Three particles on a line with contact forces, of masses 1, 3 and 1

In the 1D continuum (ħ = 1), three particles with masses 1, 3 and 1 have
H = p₁²/2 + p₂²/6 + p₃²/2 − 2δ(x₁₂) − 3δ(x₁₃) − 2δ(x₂₃).
E is the bottom of the spectrum at zero total momentum, with no exchange symmetry imposed. Here xᵢⱼ = xᵢ − xⱼ.

Final and intermediate bounds are rounded outwards (lower ones down, upper ones up). Percentage gaps come from the printed bounds.

1. Pairs. If the momentum k is conjugate to a separation x, the lowest level of ak² − gδ(x) is −g²/(4a). A sum of such terms is at least the sum of their minima, and repulsions can be dropped. If each particle splits its kinetic energy equally among its pairs, they get a = 1/3, 1/2, 1/3, and E ≥ −(2·4/(1/3) + 9/(1/2))/4 = −10.5.

2. Better shares. Each of these momenta is conjugate to its pair's separation, and is squared using p₁ + p₂ + p₃ = 0:
k₁₂ = 0.6p₁ − 0.4p₂, k₁₂² = 0.6p₁² + 0.4p₂² − 0.24p₃²
k₁₃ = p₁/2 − p₃/2, k₁₃² = p₁²/2 − p₂²/4 + p₃²/2
k₂₃ = 0.4p₂ − 0.6p₃, k₂₃² = −0.24p₁² + 0.4p₂² + 0.6p₃²
The kinetic energy is at least 0.425k₁₂² + 0.694k₁₃² + 0.425k₂₃², term by term:
p₁²: 0.6·0.425 + (1/2)·0.694 − 0.24·0.425 = 1/2
p₂²: 0.4·0.425 − (1/4)·0.694 + 0.4·0.425 ≤ 1/6
p₃²: −0.24·0.425 + (1/2)·0.694 + 0.6·0.425 = 1/2
So E ≥ −(2·4/0.425 + 9/0.694)/4 ≥ −7.948.

3. Local energy. The kinks of ψ = exp(−(3/2)(|x₁₂| + |x₁₃| + |x₂₃|)) cancel every δ. With the particles in a given order, ψ decays along each gap at a rate that sums the coefficients across it. Let Q = Σ (change of rate at a particle)²/(its mass). With rates in units of 3/2, Hψ/ψ = −(9/8)Q. Up to symmetry, with relative multiplicities marked ×, the orders are
123: rates 2, 2; Q = 2² + 2² = 8
132 (×2): rates 2, 2; Q = 2² + 2²/3 = 16/3
By Barta's inequality the worst order, 123, gives E ≥ −(9/8)·8 = −9.

4. The same ψ as a trial state. An order's weight is its relative multiplicity (1 unless marked) over the product of its rates:
Σ weights = 1/4 + 2/4 = 0.75,
Σ weights·Q = 8/4 + (32/3)/4 = 14/3 ≥ 4.6666,
so E ≤ −(9/8)·4.6666/0.75 ≤ −6.999.

Result: −7.948 ≤ E ≤ −6.999. Relative to the trial state's total binding, 6.999, the gaps are 50.0% (equal shares), 13.6% (tuned shares) and 28.6% (local energy). Orders equivalent to 123 hold 33.3% of ψ², and those equivalent to 132, with the largest weight, hold 66.7%.

The same argument bounds each pair of fragments. Their largest Q add up to one of these values, each shown for one split:
23 and 1: 1²/3 + 1² = 4/3
13 and 2: 1² + 1² = 2
So the break-up threshold is at least −(9/8)·2 = −2.25, and the cluster is bound by at least 4.749.

Second case. Three particles with masses 3, 1 and 1 have
H = p₁²/6 + p₂²/2 + p₃²/2 − 6δ(x₁₂) − 2δ(x₁₃) − 3δ(x₂₃).

1. Pairs. If each particle splits its kinetic energy equally among its pairs, they get a = 1/3, 1/3, 1/2, and E ≥ −(36/(1/3) + 4/(1/3) + 9/(1/2))/4 = −34.5.

2. Better shares. Each of these momenta is conjugate to its pair's separation, and is squared using p₁ + p₂ + p₃ = 0:
k₁₂ = p₁/3 − 2p₂/3, k₁₂² = p₁²/3 + 2p₂²/3 − 2p₃²/9
k₁₃ = p₁/6 − 5p₃/6, k₁₃² = p₁²/6 − 5p₂²/36 + 5p₃²/6
k₂₃ = p₂/4 − 3p₃/4, k₂₃² = −3p₁²/16 + p₂²/4 + 3p₃²/4
The kinetic energy is at least 0.626k₁₂² + 0.313k₁₃² + 0.504k₂₃², term by term:
p₁²: (1/3)·0.626 + (1/6)·0.313 − (3/16)·0.504 ≤ 1/6
p₂²: (2/3)·0.626 − (5/36)·0.313 + (1/4)·0.504 ≤ 1/2
p₃²: −(2/9)·0.626 + (5/6)·0.313 + (3/4)·0.504 ≤ 1/2
So E ≥ −(36/0.626 + 4/0.313 + 9/0.504)/4 ≥ −22.04.

3. Local energy. The kinks of ψ = exp(−(3/2)(3|x₁₂| + |x₁₃| + |x₂₃|)) cancel every δ. With rates in units of 3/2, Hψ/ψ = −(9/8)Q. Up to symmetry the orders are
123: rates 4, 2; Q = 4²/3 + 2² + 2² = 40/3
132: rates 4, 4; Q = 4²/3 + 4² = 64/3
213: rates 4, 2; Q = 4² + 2²/3 + 2² = 64/3
By Barta's inequality a worst order, 132, gives E ≥ −(9/8)·(64/3) = −24.

4. The same ψ as a trial state.
Σ weights = 1/8 + 1/16 + 1/8 = 0.3125,
Σ weights·Q = (40/3)/8 + (64/3)/16 + (64/3)/8 = 17/3 ≥ 5.6666,
so E ≤ −(9/8)·5.6666/0.3125 ≤ −20.39.

Result: −22.04 ≤ E ≤ −20.39. Relative to the trial state's total binding, 20.39, the gaps are 69.2% (equal shares), 8.1% (tuned shares) and 17.7% (local energy). Orders equivalent to 132 hold 20.0% of ψ², and those equivalent to 123, with the joint largest weight, hold 40.0%.

The same argument bounds each pair of fragments. Their largest Q add up to one of these values, each shown for one split:
23 and 1: 1² + 1² = 2
13 and 2: 1²/3 + 1² = 4/3
12 and 3: 3²/3 + 3² = 12
So the break-up threshold is at least −(9/8)·12 = −13.5, and the cluster is bound by at least 6.89.

Third case. Three particles with masses 1, 3 and 1 have
H = p₁²/2 + p₂²/6 + p₃²/2 − δ(x₁₂) − 4δ(x₁₃) − δ(x₂₃).

1. Pairs. If each particle splits its kinetic energy equally among its pairs, they get a = 1/3, 1/2, 1/3, and E ≥ −(2/(1/3) + 16/(1/2))/4 = −9.5.

2. Better shares. Each of these momenta is conjugate to its pair's separation, and is squared using p₁ + p₂ + p₃ = 0:
k₁₂ = p₁/3 − 2p₂/3, k₁₂² = p₁²/3 + 2p₂²/3 − 2p₃²/9
k₁₃ = p₁/2 − p₃/2, k₁₃² = p₁²/2 − p₂²/4 + p₃²/2
k₂₃ = 2p₂/3 − p₃/3, k₂₃² = −2p₁²/9 + 2p₂²/3 + p₃²/3
The kinetic energy is at least 0.3k₁₂² + 14k₁₃²/15 + 0.3k₂₃², term by term:
p₁²: (1/3)·0.3 + (1/2)(14/15) − (2/9)·0.3 = 1/2
p₂²: (2/3)·0.3 − (1/4)(14/15) + (2/3)·0.3 = 1/6
p₃²: −(2/9)·0.3 + (1/2)(14/15) + (1/3)·0.3 = 1/2
So E ≥ −(2/0.3 + 16/(14/15))/4 = −125/21 ≥ −5.953.

3. Local energy. The kinks of ψ = exp(−(1/4)(3|x₁₂| + 8|x₁₃| + 3|x₂₃|)) cancel every δ. With rates in units of 1/4, Hψ/ψ = −(1/32)Q. Up to symmetry, with relative multiplicities marked ×, the orders are
123: rates 11, 11; Q = 11² + 11² = 242
132 (×2): rates 11, 6; Q = 11² + 5² + 6²/3 = 158
By Barta's inequality the worst order, 123, gives E ≥ −(1/32)·242 = −121/16 ≥ −7.563.

4. The same ψ as a trial state.
Σ weights = 1/121 + 2/66 = 14/363 ≤ 0.038568,
Σ weights·Q = 242/121 + 316/66 = 224/33 ≥ 6.7878,
so E ≤ −(1/32)·6.7878/0.038568 ≤ −5.499.

Result: −5.953 ≤ E ≤ −5.499. Relative to the trial state's total binding, 5.499, the gaps are 72.8% (equal shares), 8.3% (tuned shares) and 37.5% (local energy). Orders equivalent to 123 hold 21.4% of ψ², and those equivalent to 132, with the largest weight, hold 78.6%.

The same argument bounds each pair of fragments. Their largest Q add up to one of these values, each shown for one split:
23 and 1: 3²/3 + 3² = 12
13 and 2: 8² + 8² = 128
So the break-up threshold is at least −(1/32)·128 = −4, and the cluster is bound by at least 1.499.